Three lower bounds compared for a linear rotor in an axial field

(a) A linear rotor has H = L² + V with V = 4 cos²θ − 2 cos⁴θ, in units of its rotational constant. E₀ is its lowest energy with L_z = 1. Bound E₀ by a solvable potential, by a factorization and by Temple's inequality.
(b) As in (a), with V = 4 cos²θ − 6 cos⁴θ.

Bounds are rounded outwards (lower ones down, upper ones up), and energy variances are rounded up. Gaps, percentages and ratios of misses come from the rounded numbers as printed.

(a) Writing ψ = f(θ) sin θ e^(iϕ) turns H into −∇² + V on f, where ∇²f = f″ + 3f′ cot θ, with weight sin³θ, and V gains the constant 2. With c = cos θ ∈ [−1, 1] and the constant 2 included, V = −2c⁴ + 4c² + 2.

Without V, level n is n(n + 3). Since
  V − 2 = 4c² − 2c⁴ = c²(4 − 2c²) ≥ 0
min–max gives E₀ ≥ 2.

For real W(θ), integrating ‖f′ + Wf‖² by parts gives H = A†A + U, with A = d/dθ + W and U = V + div W − W², where div W = W′ + 3W cot θ. As A†A ≥ 0, E₀ ≥ inf U, and a number lies under U if the difference can be written with no negative term. With W = ac sin θ, U = (a² − 2)c⁴ + (−a² + 5a + 4)c² + 2 − a, and inf U is largest near a = −0.400. For W = −(2c/5) sin θ,
  div W = 2/5 − 2c² and W² = 4c²/25 − 4c⁴/25
  U = −46c⁴/25 + 46c²/25 + 12/5
  U − 12/5 = 46c²/25 − 46c⁴/25 = (46/25)c²(1 − c²) ≥ 0
so E₀ ≥ 12/5 = 2.4.

Let E₁ be the next level in this sector. Without V, level n is n(n + 3). Since
  V − 2 = 4c² − 2c⁴ = c²(4 − 2c²) ≥ 0
min–max gives E₁ ≥ 4 + 2 = 6. If E₁ ≥ ρ, then (H − E₀)(H − ρ) ≥ 0, so a state of mean energy η < ρ and variance σ² gives Temple's bounds η − σ²/(ρ − η) ≤ E₀ ≤ η.

For f = 1 − c²/5, (H − 3)f = 2c⁶/5 − 14c⁴/5 + 11c²/5 − 3/5. Averaging over the normalized measure, ⟨cⁿ⁺²⟩/⟨cⁿ⟩ = (n + 1)/(n + 5) and odd moments vanish, so ⟨c²⟩ = 1/5, ⟨c⁴⟩ = 3/35, ⟨c⁶⟩ = 1/21, ⟨c⁸⟩ = 1/33, ⟨c¹⁰⟩ = 3/143 and ⟨c¹²⟩ = 1/65. Then
  ‖f‖² = ⟨c⁴/25 − 2c²/5 + 1⟩ = 3/875 − 2/25 + 1 = 808/875
  (f, (H − 3)f) = ⟨−2c⁸/25 + 24c⁶/25 − 81c⁴/25 + 58c²/25 − 3/5⟩ = −2/825 + 8/175 − 243/875 + 58/125 − 3/5 = −1528/4125
  ‖(H − 3)f‖² = ⟨4c¹²/25 − 56c¹⁰/25 + 48c⁸/5 − 64c⁶/5 + 41c⁴/5 − 66c²/25 + 9/25⟩ = 4/1625 − 168/3575 + 16/55 − 64/105 + 123/175 − 66/125 + 9/25 = 9208/53625
so η = 3 + (−1528/4125)/(808/875) = 8662/3333 and σ² = (9208/53625)/(808/875) − (1337/3333)² < 0.0251. Thus E₀ ≥ 8662/3333 − 0.0251/(6 − 8662/3333) > 2.5914.

So 2.5914 ≤ E₀ ≤ 2.5989, a gap of 0.29% of the height above the bottom of the well. Numerically (uncertified) E₀ ≈ 2.59739. On the same scale the lower bounds 2.0000, 2.4000 and 2.5914 miss it by 23%, 7.6% and 0.23%, and the upper by 0.058%. Here Temple's inequality comes 0.19739/0.00599 ≈ 33 times closer than the factorization.

(b) With c = cos θ ∈ [−1, 1] and the constant 2 included, V = −6c⁴ + 4c² + 2.

Without V, level n is n(n + 3). Since
  V = −6c⁴ + 4c² + 2 = (1 − c²)(6c² + 2) ≥ 0
min–max gives E₀ ≥ 0.

With W = (bc³ + ac) sin θ, U = b²c⁸ + (2ab − b²)c⁶ + (a² − 2ab + 7b − 6)c⁴ + (−a² + 5a − 3b + 4)c² + 2 − a, and inf U is largest near a = −0.284 and b = 0.865. For W = (13c³/15 − 17c/60) sin θ,
  div W = 91c⁴/15 − 241c²/60 + 17/60 and W² = −169c⁸/225 + 559c⁶/450 − 2057c⁴/3600 + 289c²/3600
  U = 169c⁸/225 − 559c⁶/450 + 2297c⁴/3600 − 349c²/3600 + 137/60
  U − 1139/500 = (169/225)(c⁴ − 43c²/52 + 1/12)² + c²(71/10800 − c²/1350) + 19/162000 ≥ 0
so E₀ ≥ 1139/500 = 2.278.

Without V, level n is n(n + 3). Since
  V = −6c⁴ + 4c² + 2 = (1 − c²)(6c² + 2) ≥ 0
min–max gives E₁ ≥ 4.

For f = 1, (H − 2)f = 4c² − 6c⁴. Averaging over the normalized measure, ⟨cⁿ⁺²⟩/⟨cⁿ⟩ = (n + 1)/(n + 5) and odd moments vanish, so ⟨c²⟩ = 1/5, ⟨c⁴⟩ = 3/35, ⟨c⁶⟩ = 1/21 and ⟨c⁸⟩ = 1/33. Then
  (f, (H − 2)f) = ⟨−6c⁴ + 4c²⟩ = −18/35 + 4/5 = 2/7
  ‖(H − 2)f‖² = ⟨36c⁸ − 48c⁶ + 16c⁴⟩ = 12/11 − 16/7 + 48/35 = 68/385
so η = 2 + 2/7 = 16/7 and σ² = 68/385 − (2/7)² = 256/2695. Thus E₀ ≥ 16/7 − (256/2695)/(4 − 16/7) = 368/165 > 2.2303.

So 2.2780 ≤ E₀ ≤ 2.2858, a gap of 0.18% of the height above the bottom of the well (4.28). Numerically (uncertified) E₀ ≈ 2.28226. On the same scale the lower bounds 0.0000, 2.2780 and 2.2303 miss it by 53%, 0.10% and 1.2%, and the upper by 0.083%. Here the factorization comes 0.05196/0.00426 ≈ 12 times closer than Temple's inequality.